Spectral gap of a quantum graph with nine vertices and 17 wires

The wires are AB, AC, AF, AH, AI, BC, BD, BI, CE, DF, DH, EF, EG, FG, FI, GH, GI of length 1. The Hamiltonian is −d²/dx², with ψ continuous and outgoing slopes that add up to zero at each vertex, so λ₁ = 0. Bound the gap λ₂. Which wire's length matters most?

Bounds are rounded outwards (lower ones down, upper ones up). Percentages and ratios come from the printed bounds.

No single cut disconnects the graph, so rearrangement compares it with a ring of the same length 17: λ₂ ≥ 4π²/289 ≥ 0.136.

From above, take ψ linear on each wire, with A = −6, B = −11, C = −8, D = −2, E = 8, F = 6, G = 11, H = 2, I = 0.

wire | ℓ | ∫ψ′² | ∫ψ | ∫ψ²
AB | 1 | 25 | −17/2 | 223/3
AC | 1 | 4 | −7 | 148/3
AF | 1 | 144 | 0 | 12
AH | 1 | 64 | −2 | 28/3
AI | 1 | 36 | −3 | 12
BC | 1 | 9 | −19/2 | 91
BD | 1 | 81 | −13/2 | 49
BI | 1 | 121 | −11/2 | 121/3
CE | 1 | 256 | 0 | 64/3
DF | 1 | 64 | 2 | 28/3
DH | 1 | 16 | 0 | 4/3
EF | 1 | 4 | 7 | 148/3
EG | 1 | 9 | 19/2 | 91
FG | 1 | 25 | 17/2 | 223/3
FI | 1 | 36 | 3 | 12
GH | 1 | 81 | 13/2 | 49
GI | 1 | 121 | 11/2 | 121/3
all | 17 | 1096 | 0 | 2056/3

Its mean is zero, so λ₂ ≤ 1096/(2056/3) = 411/257 ≤ 1.600.

On all such functions, ∫ψ′² − 1.5∫ψ² has the diagonal (2.5, 2, 1.5, 1.5, 1.5, 2.5, 2, 1.5, 2) and the off-diagonals −1.25 for ℓ = 1. Of its pivots 2.50, 1.38, −1.68, 2.09, 1.66, 2.84, 0.537, 0.761, 2.25, one is negative, so these functions' gap exceeds 1.5. The rest of a general ψ vanishes at the vertices, adds its energy without a cross term, and costs at least π². By Cauchy–Schwarz, 1/λ₂ ≤ 1/1.5 + 1/π², so λ₂ ≥ 1.302. Dividing the wires into equal elements, the same two arguments give:

length | nodes | lower | upper | width/upper | time
1 | 9 | 1.37 | 1.60 | 14% | 1 ms
1/2 | 26 | 1.412 | 1.466 | 3.7% | 1 ms
1/4 | 60 | 1.420 | 1.434 | 0.98% | 3 ms
1/8 | 128 | 1.4220 | 1.4254 | 0.24% | 10 ms

On a wire of length ℓ, a solution of energy k² is fixed by its end values, which allows an exact count. The number of levels below k² is Σ⌊kℓ/π⌋ plus the number of negative Gaussian pivots of the vertex matrix with diagonal Σ cot kℓ and off-diagonals −1/sin kℓ.

Here every kℓ is below π, so only the pivots count.

k | pivots, A to I | count
1.1927 | 1.99, 1.01, −2.13, 1.52, 1.21, 2.07, 0.021, 0.016, 1.70 | 1
1.1928 | 1.99, 1.01, −2.13, 1.52, 1.21, 2.07, 0.020, −0.012, 1.70 | 2

The count alone gives 1.42253 ≤ λ₂ ≤ 1.42278, and its lower bound is 10 times the first one.

Shortening a wire cannot lower λ₂. Here each in turn loses a length of 1/2.

wire | trial ψ at its vertices | new λ₂ ≥ | new λ₂ ≤ | change of midpoint
CE | −8, 8 | 1.6248 | 1.6249 | +14%
AF | −6, 6 | 1.5152 | 1.5153 | +6.5%
BI | −11, 0 | 1.5152 | 1.5153 | +6.5%
GI | 11, 0 | 1.5152 | 1.5153 | +6.5%
BD | −11, −2 | 1.5190 | 1.5191 | +6.8%
GH | 11, 2 | 1.5190 | 1.5191 | +6.8%
AH | −6, 2 | 1.4569 | 1.4570 | +2.4%
DF | −2, 6 | 1.4569 | 1.4570 | +2.4%
AI | −6, 0 | 1.4564 | 1.4565 | +2.4%
FI | 6, 0 | 1.4564 | 1.4565 | +2.4%
AB | −6, −11 | 1.5152 | 1.5153 | +6.5%
FG | 6, 11 | 1.5152 | 1.5153 | +6.5%
DH | −2, 2 | 1.4372 | 1.4373 | +1.0%
BC | −11, −8 | 1.5191 | 1.5192 | +6.8%
EG | 8, 11 | 1.5191 | 1.5192 | +6.8%
AC | −6, −8 | 1.4555 | 1.4556 | +2.3%
EF | 8, 6 | 1.4555 | 1.4556 | +2.3%

Among these, the largest rise is 14%, for CE.